Ground-state bootstrap of a circuit of five Josephson junctions on four islands

Superconducting islands 1, 2, 3 and 4 and the ground, 0, are joined by the junctions 1–0, 1–3 (area 2), 2–0, 2–3 and 2–4 (area 0.75). A junction of the default area, 1, has capacitance C and Josephson energy 10, in units of e²/2C. A further capacitance C joins 3–4. H = 4nᵀc⁻¹n + V, where c is the capacitance matrix in units of C, nⱼ = −i ∂/∂φⱼ counts Cooper pairs, with no cut-off, and
  V = −10 cos φ₁ − 10 cos φ₂ − 20 cos(φ₁ − φ₃) − 7.5 cos(φ₂ − φ₄) − 10 cos(φ₂ − φ₃).
Bound the ground energy E₀ on both sides.

Bounds, including derived ones, are rounded outwards (lower ones down, upper ones up). Gaps and growth factors come from the printed numbers.

Here c = [3, 0, −2, 0; 0, 2.75, −1, −0.75; −2, −1, 4, −1; 0, −0.75, −1, 1.75], so the charging energy is 2.75n₁² + 2.5n₁n₂ + 4.25n₁n₃ + 3.5n₁n₄ + 2.75n₂² + 3.75n₂n₃ + 4.5n₂n₄ + 3.1875n₃² + 5.25n₃n₄ + 4.75n₄². The ground state is invariant under (φ₁, φ₂, φ₃, φ₄) → (−φ₁, −φ₂, −φ₃, −φ₄). For an angle θ, write i[H, θ] = 2κm with [θ, m] = i, and V′ = i[m, V]. The stationarity of m sin tθ is the recursion 2κt⟨m cos tθ m⟩ = ⟨V′ sin tθ⟩ − ½κt³⟨cos tθ⟩. For instance, at t = 1:
  θ = φ₁: κ = 2.75, m = (22n₁ + 10n₂ + 17n₃ + 14n₄)/22, V′ = (110 sin φ₁ + 50 sin φ₂ + 50 sin(φ₁ − φ₃) − 15 sin(φ₂ − φ₄) − 35 sin(φ₂ − φ₃))/11
    ⟨m cos θ m⟩ = (440 − 121⟨cos φ₁⟩ + 200⟨cos φ₃⟩ − 440⟨cos 2φ₁⟩ − 200⟨cos(φ₁ + φ₂)⟩ + 200⟨cos(φ₁ − φ₂)⟩ − 200⟨cos(2φ₁ − φ₃)⟩ + 60⟨cos(φ₁ + φ₂ − φ₄)⟩ + 140⟨cos(φ₁ + φ₂ − φ₃)⟩ − 140⟨cos(φ₁ − φ₂ + φ₃)⟩ − 60⟨cos(φ₁ − φ₂ + φ₄)⟩)/484
  θ = φ₁ − φ₃: κ = 1.6875, m = (10n₁ − 10n₂ − 17n₃ − 14n₄)/27, V′ = (100 sin φ₁ − 100 sin φ₂ + 540 sin(φ₁ − φ₃) + 30 sin(φ₂ − φ₄) + 70 sin(φ₂ − φ₃))/27
    ⟨m cos θ m⟩ = (8640 + 1600⟨cos φ₃⟩ − 729⟨cos(φ₁ − φ₃)⟩ + 1120⟨cos(φ₁ − φ₂)⟩ − 1600⟨cos(2φ₁ − φ₃)⟩ + 1600⟨cos(φ₁ + φ₂ − φ₃)⟩ − 1600⟨cos(φ₁ − φ₂ − φ₃)⟩ − 8640⟨cos(2φ₁ − 2φ₃)⟩ − 480⟨cos(φ₁ + φ₂ − φ₃ − φ₄)⟩ − 1120⟨cos(φ₁ + φ₂ − 2φ₃)⟩ + 480⟨cos(φ₁ − φ₂ − φ₃ + φ₄)⟩)/2916

For a real periodic F, H is the local energy ε = (H exp F)/exp F plus a positive form in the operators ∂ⱼ − ∂ⱼF. Take
  F = 1.1 cos φ₁ + 1.1 cos φ₂ + 2 cos(φ₁ − φ₃) + 0.9 cos(φ₂ − φ₄) + 0.9 cos(φ₂ − φ₃)
  ∂₁F = −1.1 sin φ₁ − 2 sin(φ₁ − φ₃)
  ∂₂F = −1.1 sin φ₂ − 0.9 sin(φ₂ − φ₄) − 0.9 sin(φ₂ − φ₃)
  ∂₃F = 2 sin(φ₁ − φ₃) + 0.9 sin(φ₂ − φ₃)
  ∂₄F = 0.9 sin(φ₂ − φ₄)
  ε = (−28171 − 22320 cos φ₁ − 22320 cos φ₂ − 7172 cos φ₃ − 1584 cos φ₄ + 5324 cos 2φ₁ + 4840 cos(φ₁ + φ₂) − 53200 cos(φ₁ − φ₃) − 7360 cos(φ₁ − φ₂) + 5324 cos 2φ₂ − 15360 cos(φ₂ − φ₄) − 25700 cos(φ₂ − φ₃) − 3240 cos(φ₃ − φ₄) + 4400 cos(2φ₁ − φ₃) − 1584 cos(φ₁ + φ₂ − φ₄) − 7172 cos(φ₁ + φ₂ − φ₃) + 2772 cos(φ₁ − φ₂ + φ₃) + 1584 cos(φ₁ − φ₂ + φ₄) + 4400 cos(φ₁ − φ₂ − φ₃) + 1584 cos(2φ₂ − φ₄) + 2772 cos(2φ₂ − φ₃) + 10800 cos(2φ₁ − 2φ₃) + 1440 cos(φ₁ + φ₂ − φ₃ − φ₄) + 2520 cos(φ₁ + φ₂ − 2φ₃) − 1440 cos(φ₁ − φ₂ − φ₃ + φ₄) + 3888 cos(2φ₂ − 2φ₄) + 3240 cos(2φ₂ − φ₃ − φ₄) + 2835 cos(2φ₂ − 2φ₃))/3200
A sum of squares proves ε ≥ −44.5, so E₀ ≥ −44.5.

At level L, an operator O combines products of up to L of V's exponentials, and of up to L − 1 with one nⱼ. Every state has ⟨O†O⟩ ≥ 0, and the ground state is stationary and has ⟨O†[H, O]⟩ ≥ 0 too. The least and greatest ⟨H⟩ that they allow bound E₀, by exactly checked semidefinite duals. The gap is from the lower bound to the best trial energy, relative to the zero-point energy, E₀ − min V ≈ 15.4.

L | operators | lower, from ⟨O†O⟩ alone | lower | upper | gap | seconds
1 | 15 | −43.2 | −43.04 | none | 0.058 | 0.2
2 | 99 | −42.187 | −42.159 | −38.7 | 7.8×10⁻⁴ | 130

Trial states give E₀ ≤ −35.3 (a product state) and E₀ ≤ −42.147 (all |nⱼ| ≤ 9). With constraints left out at level 2:

restriction | lower | distance from the best trial energy grows by
only multiples of one term's angle | −42.163 | ×1.3
no new operator uses φ₁ − φ₃ | −42.172 | ×2.1
no new operator uses φ₂ | −42.167 | ×1.7

The constraints bound other means too. The last two columns are uncertified.

mean of | certified at level 2, with ⟨H⟩ ≤ the trial energy | an optimum of ⟨O†O⟩ ≥ 0 at level 1 | product state
cos φ₁ | [0.8434, 0.8447] | 0.85 | 0.89
cos(φ₁ − φ₃) | [0.90413, 0.90467] | 0.90 | 0.78

With a flux phase of π on junction 2–3 instead, level 2 and a trial state put E₀ in [−31.314, −31.243], higher by at least 10.8. The harmonic approximation min V + ½Σω, with min V ≈ −57.5 and ω ≈ 5.12, 8.94, 8.94, 8.94, gives −41.53, which is provably too high.